He⁺ in a hard sphere with a field gradient and an electric field

In atomic units and without spin, H = ½p² − 2/r + 0.9(2z² − x² − y²) + z in the continuum ball r < 2, with ψ = 0 at its wall. Enclose E, the lowest level with L_z = 0. Levels are counted within that sector.

Bounds are rounded outwards (lower ones and floors down, upper ones up). Gaps come from the printed numbers.

Split off U = 0.9(2z² − x² − y²) + z, which is at least −3.6 − 2 = −5.6 in the ball. The rest separates, and local energies bound its first levels:
level | orbital | at least | with U = −5.6
1 | 1s | −1.934 | −7.534
2 | 2p | 0.574 | −5.026
3 | 2s | 1.680 | −3.920
4 | 3d | 2.485 | −3.115
5 | 4f | 4.572 | −1.028
6 | 3p | 5.046 | −0.554
7 | 5g | 6.919 | 1.319
8 | 3s | 7.490 | 1.890

Try f = (2 − r)Y(0, 0), where Y(ℓ, m) are normalized spherical harmonics with Condon–Shortley signs.
  (2z² − x² − y²)Y(0, 0) = r²[(2√5/5)Y(2, 0)], and ⟨r²⟩ = 8/7.
  zY(0, 0) = r[(√3/3)Y(1, 0)], and ⟨r⟩ = 1.
With ⟨½p²⟩ = 5/4 and ⟨1/r⟩ = 5/4, E ≤ 1.25 − 2.5 ≤ −1.250, and the variance is 4.428. Temple's bound E ≥ ⟨H⟩ − variance/(ρ − ⟨H⟩) needs a floor ρ under level 2 but above ⟨H⟩, and −5.026 is too low.

To raise it, replace U by sU − 5.6(1 − s), so that every level rises with s. A floor ρ for one level then stays valid at larger s. There, each negative root of (H − ρ)v = μ(H − ρ)²v in a basis gives a floor ρ + 1/μ for one of the levels below (Lehmann). With 105 polynomials, and each s chosen beforehand from their Ritz values:
s | floor used | new floors, from level 1 | seconds, given the matrices
0.05 | 1.890 for level 8 | −7.254, −4.701, −3.643, −2.789, −0.707, −0.221, 1.646 | 0.005
0.3 | 1.646 for level 7 | −5.867, −3.119, −2.346, −1.104, 0.789, 1.530 | 0.004
0.4 | 1.530 for level 6 | −5.317, −2.505, −1.850, −0.421, 1.357 | 0.004
0.65 | 1.357 for level 5 | −3.951, −1.014, −0.623, 1.278 | 0.004
1 | 1.278 for level 4 | −2.064, 0.865, 1.203 | 0.004
With ρ = 0.865 as the floor for level 2, the single function f gives E ≥ −1.2500 − 4.428/2.115 ≥ −3.4. Four orthogonal functions, each normalized, do better:
function | row of H | row of H² | coefficient
(2 − r)Y(0, 0) | −1.250, 1.323, 0.617, 1.111 | 5.990, 1.558, 1.751, 4.908 | 10
(2 − r)(r − 1)Y(0, 0) | 1.323, 1.750, 0.408, 1.176 | 1.558, 17.362, 4.323, 12.262 | −1
r(2 − r)Y(1, 0) | 0.617, 0.408, 2.075, 0.667 | 1.751, 4.323, 11.556, 6.840 | −1
r²(2 − r)Y(2, 0) | 1.111, 1.176, 0.667, 4.047 | 4.908, 12.262, 6.840, 33.662 | −1
That mixture has ⟨H⟩ ≈ −173.646/103 ≈ −1.686, ⟨H²⟩ ≈ 544.09/103 ≈ 5.282 and variance 2.44, so −2.65 ≤ E ≤ −1.68.

Lehmann's lower bound is Temple's for the best mixture. Here it and Ritz's upper bound use polynomials in r, x, y and z that vanish at the wall, and Δ ≈ 2.93 is the distance to level 2.
degree | functions | Lehmann from 0.865 | Ritz | gap/Δ | seconds, given the matrices
1 | 1 | −3.4 | −1.2 | 0.75 | 0.003
2 | 3 | −2.79 | −1.79 | 0.34 | 0.003
3 | 6 | −2.33 | −2.02 | 0.11 | 0.003
4 | 10 | −2.090 | −2.058 | 0.011 | 0.003
5 | 15 | −2.0655 | −2.0625 | 0.0010 | 0.003
7 | 28 | −2.063205 | −2.063159 | 1.6e-5 | 0.003
9 | 45 | −2.0631689 | −2.0631677 | 4.1e-7 | 0.004
The first floor, −5.026, is below E itself.

The best function has ⟨2z² − x² − y²⟩ ≈ −0.172 (f has 0) and ⟨z⟩ ≈ −0.0917 (f has 0), and its largest weights are 0.9709 on Y(0, 0), 0.0150 on Y(2, 0), 0.0133 on Y(1, 0), 5.9e-4 on Y(3, 0) and 1.9e-4 on Y(4, 0) (uncertified).

Scaling the applied fields:
factor | steps in s | level 2's floor before | after | lower | upper
0.1 | 1 | 0.014 | 0.661 | −1.93466 | −1.93465
0.3 | 2 | −1.106 | 0.614 | −1.94648 | −1.94647
0.7 | 4 | −3.346 | 0.953 | −1.99956 | −1.99955
1 | 5 | −5.026 | 0.865 | −2.06317 | −2.06316
1.3 | 7 | −6.706 | 0.611 | −2.14798 | −2.14797